Bound states of a network with eight attractive vertices and one lead

The wires are AB, AC, BD, BE, BI, DI, DK, EF, HI, HK of length 1; EG, FH, HJ of length 2. A half-infinite lead starts at C. A continuous ψ has the energy ∫ψ′² + Σαψ(vertex)², with α = −1 at G and J; α = −1/2 at A, B, C, E, F and I; α = 0 at D; α = 3 at H and K. Count the levels λ = −κ² below the continuum, and bound them.

Bounds on λ and κ are rounded outwards (lower ones down, upper ones up), and for the supersolution κ coth κℓ is rounded down and κ/sinh κℓ up. Percentages and factors come from the printed bounds, and are rounded up.

For given vertex values, named after the vertices, the least energy is approached with ψ linear on the wires and nearly constant on the leads:

3A²/2 + 7B²/2 + C²/2 + 3D² + 2E² + F² − G²/2 + 6H² + 5I²/2 − J²/2 + 5K² − 2AB − 2AC − 2BD − 2BE − 2BI − 2DI − 2DK − 2EF − EG − FH − 2HI − HJ − 2HK
= (1/2)(C − 2A)² − (1/2)(A + 2B)² − (1/2)(G + E)² − (1/2)(J + H)² + (5/2)(E − 2B/5 − 2F/5)² + (3/5)(F − 2B/3 − 5H/6)² + 5(K − D/5 − H/5)² + (29/6)(B − 6D/29 − 2H/29 − 6I/29)² + (376/145)(D − 39H/376 − 175I/376)² + (2193/376)(H − 449I/2193)² + (13043/8772)I².

With three negative squares, there are exactly three negative levels.

Cutting every wire at its midpoint lowers all levels, and forcing ψ = 0 at a vertex's neighbours raises the lowest. Either way, each attractive vertex is left at the centre of a star, whose κ solves one equation.

vertex | cut star | pinned star
A | κ[2 tanh(κ/2)] = 1/2, κ ≤ 0.723 | unbound: Σ1/ℓ = 2 ≥ 1/2
B | κ[4 tanh(κ/2)] = 1/2, κ ≤ 0.506 | unbound: Σ1/ℓ = 4 ≥ 1/2
C | κ[1 + tanh(κ/2)] = 1/2, κ ≤ 0.416 | unbound: Σ1/ℓ = 1 ≥ 1/2
E | κ[2 tanh(κ/2) + tanh(κ)] = 1/2, κ ≤ 0.514 | unbound: Σ1/ℓ = 5/2 ≥ 1/2
F | κ[tanh(κ/2) + tanh(κ)] = 1/2, κ ≤ 0.602 | unbound: Σ1/ℓ = 3/2 ≥ 1/2
G, J | κ[tanh(κ)] = 1, κ ≤ 1.2 | κ[coth(2κ)] = 1, κ ≥ 0.957
I | κ[3 tanh(κ/2)] = 1/2, κ ≤ 0.586 | unbound: Σ1/ℓ = 3 ≥ 1/2

So −1.44 ≤ λ₁ ≤ −0.915.

For given vertex values, the least energy plus κ²∫ψ² is a quadratic form. Its matrix Q has the diagonal α + κ×(leads) + Σκ coth κℓ and the off-diagonals −κ/sinh κℓ. At κ = 1, (κ coth κℓ, κ/sinh κℓ) is (1.313, 0.851) for ℓ = 1; (1.037, 0.276) for ℓ = 2. Rounded down and applied to (2, 2, 1, 1, 6, 3, 50, 1, 1, 8, 1), Q gives

A: 2.126×2 − 0.851×(2 + 1) = 1.699
B: 4.752×2 − 0.851×(2 + 1 + 6 + 1) = 0.994
C: 1.813×1 − 0.851×2 = 0.111
D: 3.939×1 − 0.851×(2 + 1 + 1) = 0.535
E: 3.163×6 − 0.851×(2 + 3) − 0.276×50 = 0.923
F: 1.850×3 − 0.851×6 − 0.276×1 = 0.168
G: 0.037×50 − 0.276×6 = 0.194
H: 7.700×1 − 0.276×(3 + 8) − 0.851×(1 + 1) = 2.962
I: 3.439×1 − 0.851×(2 + 1 + 1) = 0.035
J: 0.037×8 − 0.276×1 = 0.02
K: 5.626×1 − 0.851×(1 + 1) = 3.924

Such a positive vector with no negative row (a supersolution) makes Q positive semidefinite, so λ₁ ≥ −1. In general Q has one negative pivot for each level below −κ². Take the pivots from A to K.

At κ = 0.993 they are 2.12, 4.39, 1.43, 3.76, 2.97, 1.60, 0.0012, 7.47, 2.34, 0.020, 5.13, and at 0.992 the negative one is I's −0.56, so −0.9861 ≤ λ₁ ≤ −0.9840.
At κ = 0.971 they are 2.09, 4.33, 1.39, 3.71, 2.92, 1.56, −0.020, 7.58, 2.84, 0.00075, 3.53, and at 0.97 the negative ones are G's −0.021 and J's −0.00016, so −0.9429 ≤ λ₂ ≤ −0.9409.
At κ = 0.349 they are 1.58, 3.05, 0.161, 2.57, 1.49, 0.474, −0.759, 5.90, 0.195, −0.510, 0.253, and at 0.348 the negative ones are G's −0.76, J's −0.52 and K's −0.38, so −0.12181 ≤ λ₃ ≤ −0.12110.

Against those upper bounds, κ² of the deepest cut stars overstates the binding energies by at most 47%, 54% and a factor of 4.4, and the supersolution, with κ set just above the numerical ground state's, overstates the first by at most 1.7%.